⁵⁴Co in the f7/2–p3/2 shell model with a surface delta force, spin 2

⁵⁴Co is modelled as seven protons and seven neutrons outside an inert ⁴⁰Ca core, in the finite basis of the orbits 0f7/2 and 1p3/2 at ε = 0 and 2.1 MeV. They interact only through the surface delta force −4πA δ(Ω₁₂), with all radial integrals set to 1 and A = 0.6 MeV for pairs of isospin 0 and 0.4 MeV for isospin 1. Bound E, the lowest of the 3,973 levels with spin I = 2.

Bounds are rounded outwards (lower ones down, upper ones up). Gaps come from the printed numbers, and each set of other percentages is rounded to sum to 100%, counting any unlisted rest.

Diagonal elements of the interaction V, in MeV:
f7/2–f7/2, J = 0…7: −1.60, −1.26, −0.38, −0.59, −0.19, −0.56, −0.09, −0.98
f7/2–p3/2, J = 2…5: −0.82, −0.91, −0.08, −1.60 (T = 0) and −0.82, 0, −0.25, 0 (T = 1)
p3/2–p3/2, J = 0…3: −0.80, −0.72, −0.16, −0.72
Between J = 0 pairs in f7/2, p3/2, V ≈ [−1.60, −1.13; −1.13, −0.80].

Average over all determinants of protons (f7/2)⁷, neutrons (f7/2)⁷. Pair counts times means of the unrounded V, isospin 0 then 1, are 27.5625·(−0.8000) + 63.4375·(−0.2286) for f7/2–f7/2. With Σε = 0, this centroid, taken without regard to spin, is −36.55.

H is the sum over 91 pairs of V + (ε₁ + ε₂)/13, whose lowest eigenvalues, with their (J, T), are at least −2.302 (0, 1), −2.039 (5, 0), −2.032 (3, 0), −1.860 (1, 0) and −1.236 (2, 1). So E ≥ 91·(−2.302) ≥ −209.49. By Yang's bound one pair state holds at most 14·12/(2·24) = 7/2 pairs, so filling the multiplets gives E ≥ (21/2)·(−2.302) + (77/2)·(−2.039) + (49/2)·(−2.032) + (21/2)·(−1.860) + 7·(−1.236) ≥ −180.64.

Minimizing ⟨H⟩ over two-body density matrices that obey necessary conditions gives a lower bound. Coupled to good angular momentum, the matrix has 30 entries, with ⟨I²⟩ = 6 (which fixes the spin only on average). D, Q and G require ⟨O†O⟩ ≥ 0 for O = aa, a†a† and a†a, and T1 and T2 require ⟨O†O + OO†⟩ ≥ 0 for a†a†a† and a†a†a, in blocks labelled by the rank and isospin of O. Where a row's optimum clearly violates a block not yet imposed, one is named.
conditions | blocks, largest size | E ≥ | gap | violated eigenvalue | time
D | 12, 3 | −192.19 | 3116% | G(1, 0): −4.5 | 20 ms
DQ | 24, 3 | −109.99 | 1417% | G(1, 0): −2.4 | 30 ms
DG | 28, 4 | −50.84 | 195% | Q(4, 1): −0.13 | 40 ms
DQG | 40, 4 | −50.26 | 183% | T2(5/2, 1/2): −0.22 | 50 ms
+T1 | 58, 12 | −48.99 | 157% | T2(1/2, 1/2): −0.16 | 0.1 s
+T2 | 79, 34 | −45.91 | 93% | – | 0.3 s
From above, diagonalization (45,446 states, 15 s) gives −41.39. So −45.91 ≤ E ≤ −41.39 MeV, with the lower bound from the +T2 row, whose own certificate isn't printed. Gaps to that upper bound are shares of 4.84 MeV, the trial state's gain below the centroid.

In the trial state, the DQG certificate's squares make up its gap of 8.87 MeV (G 91%, Q 9%). Of its 16 G blocks, these matter most. Listed, from unrounded values, are the lowest eigenvalue at the DQ optimum, the MeV lost if the block is dropped, its squares' value in the trial state, and the main transitions in its leading square.
block | eigenvalue | loss | value | transitions
(0, 1) | −1.61 | 7.3 | 0.77 | 78% f7/2→f7/2, 22% p3/2→p3/2
(2, 1) | −1.45 | 2.4 | 1.26 | 50% p3/2→f7/2, 31% f7/2→f7/2, 15% p3/2→p3/2
(3, 1) | −1.22 | 1.9 | 1.53 | 34% p3/2→p3/2, 30% f7/2→f7/2, 27% p3/2→f7/2
(3, 0) | −1.59 | 1.2 | 0.55 | 45% f7/2→f7/2, 30% p3/2→f7/2, 15% p3/2→p3/2
(5, 1) | −0.33 | 0.84 | 2.11 | 52% p3/2→f7/2, 24% f7/2→f7/2, 24% f7/2→p3/2
(5, 0) | −0.93 | 0.77 | 0.52 | 54% p3/2→f7/2, 27% f7/2→p3/2, 19% f7/2→f7/2
(1, 1) | −1.39 | 0.75 | 0.62 | 59% f7/2→f7/2, 41% p3/2→p3/2
(1, 0) | −2.36 | 0.48 | 0.26 | 91% f7/2→f7/2, 9% p3/2→p3/2

The orbits' occupations (uncertified), and the number of pairs in the fullest J = 0 isotriplet:
optimum | f7/2 | p3/2 | pairs
DQ | 10.00 | 4.00 | 16.04
DQG | 10.37 | 3.63 | 3.99
+T1 | 10.76 | 3.24 | 4.24
+T2 | 11.87 | 2.13 | 2.94
diagonalization | 11.64 | 2.36 | 2.51

With ⟨H⟩ ≤ −41.39 added, the last rung proves that the lowest state has, on average, 8.80 to 13.76 nucleons in f7/2 and 0.24 to 5.20 in p3/2. So f7/2 holds at least 0.24 fewer than the 14 of simple filling.